Ground-state bootstrap of coupled anharmonic modes

On the whole of ℝ², with ħ = 1, H = ½(p_x² + p_y²) + V and
  V = 0.5x² + x⁴ + 0.1y⁴ − x²y − 0.5x³y.
Bound the ground energy E₀ on both sides.

Bounds, including derived ones, are rounded outwards (lower ones down, upper ones up). Widths and growth factors come from the printed numbers, and keep two significant digits.

The partial derivatives of V are
  V_x = 4x³ − 1.5x²y − 2xy + x
  V_y = −0.5x³ + 0.4y³ − x²
Stationarity, ⟨[H, O]⟩ = 0, gives
  O = xp_x: ⟨p_x²⟩ = 4⟨x⁴⟩ − 1.5⟨x³y⟩ − 2⟨x²y⟩ + ⟨x²⟩
  O = yp_y: ⟨p_y²⟩ = −0.5⟨x³y⟩ + 0.4⟨y⁴⟩ − ⟨x²y⟩
  O = p_x: 4⟨x³⟩ − 1.5⟨x²y⟩ − 2⟨xy⟩ + ⟨x⟩ = 0
  O = p_y: −0.5⟨x³⟩ + 0.4⟨y³⟩ − ⟨x²⟩ = 0
So E₀ = ⟨ε⟩, with ε = 3x⁴ − 1.5x³y + 0.3y⁴ − 2.5x²y + x².

Every state has ⟨O†O⟩ ≥ 0, and the ground state also has ⟨O†[H, O]⟩ ≥ 0, as O cannot lower its energy. For O = ∂_x + W, with a polynomial W, these are ⟨P⟩ ≥ 0 and ⟨N⟩ ≥ 0, where
  P = xV_x + W² − W_x, N = ½V_xx − 2WV_x + 0.5|∇W|², and likewise in the other variables.

From below:
  O = ∂_x + 0.08 + 1.3x − 0.09y + 0.01x² − 0.18xy − 0.15y²: P₁ = 4.0001x⁴ − 1.5036x³y + 0.0294x²y² + 0.054xy³ + 0.0225y⁴ + 0.026x³ − 2.4698x²y − 0.3576xy² + 0.027y³ + 2.6916x² − 0.2628xy − 0.0159y² + 0.188x + 0.1656y − 1.2936
  O = ∂_y − 0.03x + 0.44y − 1.2x² + 0.26xy + 0.25y²: P₂ = 1.44x⁴ − 1.124x³y − 0.5324x²y² + 0.13xy³ + 0.4625y⁴ + 0.072x³ − 2.0716x²y + 0.2138xy² + 0.22y³ + 0.0009x² − 0.0264xy + 0.1936y² − 0.26x − 0.5y − 0.44
  ε − 0.5P₁ − 0.5P₂ = 0.27995x⁴ − 0.1862x³y + 0.2515x²y² − 0.092xy³ + 0.0575y⁴ − 0.049x³ − 0.2293x²y + 0.0719xy² − 0.1235y³ − 0.34625x² + 0.1446xy − 0.08885y² + 0.036x + 0.1672y + 0.8668
This equals 0.69 + vᵀGv, where the positive pivots of G's Gaussian elimination show that it is a sum of squares:
  v = (y², xy, x², y, x, 1), G = [0.0575, −0.046, 0.0943, −0.06175, −0.0047, −0.0837; −0.046, 0.0629, −0.0931, 0.04065, −0.014, 0.0698; 0.0943, −0.0931, 0.27995, −0.10065, −0.0245, −0.194; −0.06175, 0.04065, −0.10065, 0.07855, 0.0025, 0.0836; −0.0047, −0.014, −0.0245, 0.0025, 0.04175, 0.018; −0.0837, 0.0698, −0.194, 0.0836, 0.018, 0.1768], pivots ≈ 0.058, 0.026, 0.11, 0.0091, 0.011, 0.013
Hence E₀ ≥ 0.69.

From above:
  O = ∂_x + 3.4x: N₃ = −27.2x⁴ + 10.2x³y + 13.6x²y − 0.8x² − 1.5xy − y + 6.28
  O = ∂_y + 2.1y: N₄ = 2.1x³y − 1.68y⁴ + 4.2x²y + 0.6y² + 2.205
  −ε − 0.13N₃ − 0.2N₄ − 0.01V_x − 0.11V_y = 0.536x⁴ − 0.246x³y + 0.036y⁴ + 0.015x³ − 0.093x²y − 0.044y³ − 0.786x² + 0.215xy − 0.12y² − 0.01x + 0.13y − 1.2574
This equals −1.9 + vᵀGv:
  v = (y², xy, x², y, x, 1), G = [0.036, 0, −0.022, −0.022, −0.004, −0.075; 0, 0.044, −0.123, 0.004, −0.023, 0.11; −0.022, −0.123, 0.536, −0.0235, 0.0075, −0.42; −0.022, 0.004, −0.0235, 0.03, −0.0025, 0.065; −0.004, −0.023, 0.0075, −0.0025, 0.054, −0.005; −0.075, 0.11, −0.42, 0.065, −0.005, 0.6426], pivots ≈ 0.036, 0.044, 0.18, 0.012, 0.011, 0.019
Hence E₀ ≤ 1.9.

Give weight 1 to x and y and weight 2 to each momentum. Both conditions, for all O up to a total weight, and stationarity, for products of two such O, form a semidefinite program in the moments. Its least and greatest ⟨H⟩ bound E₀, and its duals are checked exactly. The width between the bounds is relative to the zero-point energy, E₀ − min V ≈ 1.31.

constraints | free moments | lower | upper | width | seconds
⟨V⟩ with position moments only | 14 | −0.3047 | none | — | 0.02
weight 2, without ⟨O†[H, O]⟩ ≥ 0 | 11 | 0.74 | none | — | 0.03
weight 2 (8 operators) | 17 | 0.74 | 1.65 | 0.69 | 0.04
weight 3 (16 operators) | 35 | 0.9969 | 1.065 | 0.052 | 0.1
weight 4 (30 operators) | 52 | 1.004328 | 1.0057 | 0.0010 | 0.4
weight 5 (50 operators) | 85 | 1.00438560 | 1.0043897 | 3.1×10⁻⁶ | 2
weight 6 (80 operators) | 115 | 1.00438581 | 1.00438584 | 2.3×10⁻⁸ | 12

Trial states give E₀ ≤ 1.055 (Hartree product) and E₀ ≤ 1.00438582 (44 oscillator states a variable). The bootstrap's upper bound passes the first at weight 4.

With constraints left out at weight 4, each bound's distance from the opposite end of the best interval, [1.00438581, 1.00438582], grows by the factor in brackets:

restriction | lower | upper
no product of two momenta | 1.00396 (×7.4) | 1.0066 (×1.7)
⟨O†O⟩ only without momenta | 0.78 (×3900) | 1.12 (×88)
⟨O†[H, O]⟩ ≥ 0 only to weight 3, stationarity kept | 0.9981 (×110) | 1.059 (×42)
⟨O†O⟩ only to weight 3 | 1.0018 (×45) | 1.027 (×17)
no O of weight 4 acts on x | 1.0017 (×46) | 1.035 (×23)

The same constraints bound other means. The further columns are uncertified.

mean of | certified at weight 4 | a loose optimum at weight 2, without ⟨O†[H, O]⟩ ≥ 0 | Hartree product state
x | [0.1398, 0.1415] | 0.17 | 0.056
y | [0.5351, 0.5390] | 0.60 | 0.46
x² | [0.3507, 0.3526] | 0.53 | 0.29
y² | [0.9205, 0.9255] | 1.25 | 0.77
xy | [0.1824, 0.1850] | 0.32 | 0.025
x⁴ | [0.3525, 0.3551] | 0.40 | 0.23
p_x² | [0.8637, 0.8653] | 0.58 | 0.90

The covariance of x and y is in [0.1061, 0.1102], so they are correlated. The variance of x is at least 0.33, so the dipole sum rule makes its polarizability at least 4 × 0.33² ≥ 0.435. The harmonic approximation min V + ½Σω, with min V ≈ −0.305 and ω ≈ 1.03, 3.39, gives 1.905, which is provably too high.